Periodic minorants for the fluxonium potential 0.125φ² + cos φ + 0.5 cos 2φ

A Josephson junction shunted by an inductor, at half a flux quantum, has H = 4n² + V in units of its charging energy, with V = 0.125φ² + cos φ + 0.5 cos 2φ. Here n = −i d/dφ, and φ runs over the whole line. Bound the two lowest levels, E₀ and E₁.

Bounds, including those on π² and E₁ − E₀, are rounded outwards (lower ones down, upper ones up). Gaps come from the printed numbers.

Replacing the cosines by −1.5 leaves an oscillator of frequency √2, so E₀ ≥ −0.80 and E₁ ≥ 0.62. To do better, take a whole number M, put z = cos(φ/M), and keep the first J of the positive terms in φ² = M²[2(1 − z) + (1/3)(1 − z)² + (4/45)(1 − z)³ + …], for |φ| ≤ πM. Neumann cuts at ±πM only lower the levels, so in each parity the lesser of the inner level and the least V outside is a lower bound. With M = 3, V > 9.525 outside, as π² > 9.8, and J = 1 gives V ≥ 16z⁶ − 24z⁴ + 4z³ + 9z² − 5.25z + 1.75 inside. The inner problem's lowest even and odd states ψ have the sign of a factor G, so μₜ = ∫zᵗGψ dφ are moments of a positive measure (Handy and Bessis). Write (H − E)Gh(z) = GR, with primes for d/dz. Then ∫GRψ dφ = 0 is their recursion.
For E₀, with G = 1 and μ₀ = 1:
  R = ((4/9)z² − 4/9)h″ + (4/9)zh′ + (16z⁶ − 24z⁴ + 4z³ + 9z² − 5.25z + 1.75 − E)h
  16μₜ₊₆ − 24μₜ₊₄ + 4μₜ₊₃ + 9μₜ₊₂ − 5.25μₜ₊₁ + [(1/36)(16t² + 63) − E]μₜ − (4/9)t(t − 1)μₜ₋₂ = 0
  μ₆ = (−7 + 4E + 21μ₁ − 36μ₂ − 16μ₃ + 96μ₄)/64
  μ₇ = (−79μ₁ + 36Eμ₁ + 189μ₂ − 324μ₃ − 144μ₄ + 864μ₅)/576
  μ₈ = (−125 + 108E + 567μ₁ − 1226μ₂ + 72Eμ₂ − 54μ₃ + 1944μ₄ − 288μ₅)/1152
At E = 0.7,
  h = −z⁸ − 300z⁷ − 300z⁶ + 300z⁵ + 200z⁴ − 200z³ + 245z² + 490z + 253
  h′ = −8z⁷ − 2100z⁶ − 1800z⁵ + 1500z⁴ + 800z³ − 600z² + 490z + 490
  h″ = −56z⁶ − 12600z⁵ − 9000z⁴ + 6000z³ + 2400z² − 1200z + 490
  R = −16z¹⁴ − 4800z¹³ − 4776z¹² + 11996z¹¹ + 9191z¹⁰ − 14294.75z⁹ − (150209/180)z⁸ + (32600/3)z⁷ − (67474/9)z⁶ − (13145/3)z⁵ + (42977/9)z⁴ + (5509/12)z³ − (24097/36)z² − (2255/36)z + 8617/180
R is positive for −1 < z < 1. As h > 0 too, the local energy E + R/h exceeds E, and E₀ > 0.7 (Barta).
For E₁, with G = sin(φ/6) and μ₀ = 1:
  R = ((4/9)z² − 4/9)h″ + ((8/9)z + 4/9)h′ + (16z⁶ − 24z⁴ + 4z³ + 9z² − 5.25z + 67/36 − E)h
  16μₜ₊₆ − 24μₜ₊₄ + 4μₜ₊₃ + 9μₜ₊₂ − 5.25μₜ₊₁ + [(1/36)(16t² + 16t + 67) − E]μₜ + (4/9)tμₜ₋₁ − (4/9)t(t − 1)μₜ₋₂ = 0
  μ₆ = (−67 + 36E + 189μ₁ − 324μ₂ − 144μ₃ + 864μ₄)/576
  μ₇ = (−16 − 99μ₁ + 36Eμ₁ + 189μ₂ − 324μ₃ − 144μ₄ + 864μ₅)/576
  μ₈ = (−137 + 108E + 503μ₁ − 1298μ₂ + 72Eμ₂ − 54μ₃ + 1944μ₄ − 288μ₅)/1152
At E = 1.493,
  h = −z⁸ − 1.8z⁷ + 0.4z⁶ + 2.2z⁵ + 0.32z⁴ − 0.46z³ + 1.95z² + 2.915z + 1.25
  h′ = −8z⁷ − 12.6z⁶ + 2.4z⁵ + 11z⁴ + 1.28z³ − 1.38z² + 3.9z + 2.915
  h″ = −56z⁶ − 75.6z⁵ + 12z⁴ + 44z³ + 3.84z² − 2.76z + 3.9
  R = −16z¹⁴ − 28.8z¹³ + 30.4z¹² + 74.4z¹¹ − 20.68z¹⁰ − 69.51z⁹ + (117017/9000)z⁸ + (1243883/45000)z⁷ − 10.4072z⁶ − (142657/45000)z⁵ + (932129/225000)z⁴ − (68831/112500)z³ − (6839/15000)z² + 0.061655z + 161/7200
R is positive for −1 < z < 1, with minimum 0.0027 at z ≈ 0.392. Also h > 0, so E₁ > 1.493.

The table has the best bounds found for other M and J too, each with an exactly checked h. Diagonalization guides the choice of M, E and the highest moment, and the times leave out the lower orders run first. The gap is from E₀'s lower bound to its best upper bound, which is given below, relative to E₁ − E₀ ≈ 0.836.

M | J | highest moment in either parity | E₀ ≥ | E₁ ≥ | gap | seconds
3 | 1 | 20 | 0.751 | 1.50 | 0.067 | 0.4
3 | 2 | 24 | 0.796 | 1.612 | 0.013 | 0.5
4 | 1 | 32 | 0.776 | 1.567 | 0.037 | 0.9
4 | 3 | 32 | 0.80619 | 1.6403 | 7.3×10⁻⁴ | 1
5 | 4 | 48 | 0.806769 | 1.642203 | 3.4×10⁻⁵ | 4
6 | 8 | 48 | 0.80679691 | 1.64230082 | 6.1×10⁻⁷ | 5

For M = 4 and J = 3 the potential is (5760z⁸ − 11520z⁶ + 7920z⁴ − 16z³ − 2052z² − 528z + 571)/90. Moments up to z⁸, z¹², z¹⁶, z²⁰, z²⁴ and z³² give E₀ ≥ −0.3, 0.17, 0.760, 0.794, 0.80590 and 0.80619.

From above, a Gaussian of variance v, and φ times it, have the energies
  1/v + 0.125v + exp(−0.5v) + 0.5 exp(−2v)
  3/v + 0.375v + (1 − v) exp(−0.5v) + 0.5(1 − 4v) exp(−2v)

oscillator states of each parity | v | E₀ ≤ | E₁ ≤
1 | 4 | 0.886 | 1.85
4 | 1.4 | 0.80700 | 1.6434
12 | 1.4 | 0.80679747 | 1.64230153
45 | 1 | 0.80679742 | 1.64230145

So the best bounds put the transition energy E₁ − E₀ in [0.83550340, 0.83550454].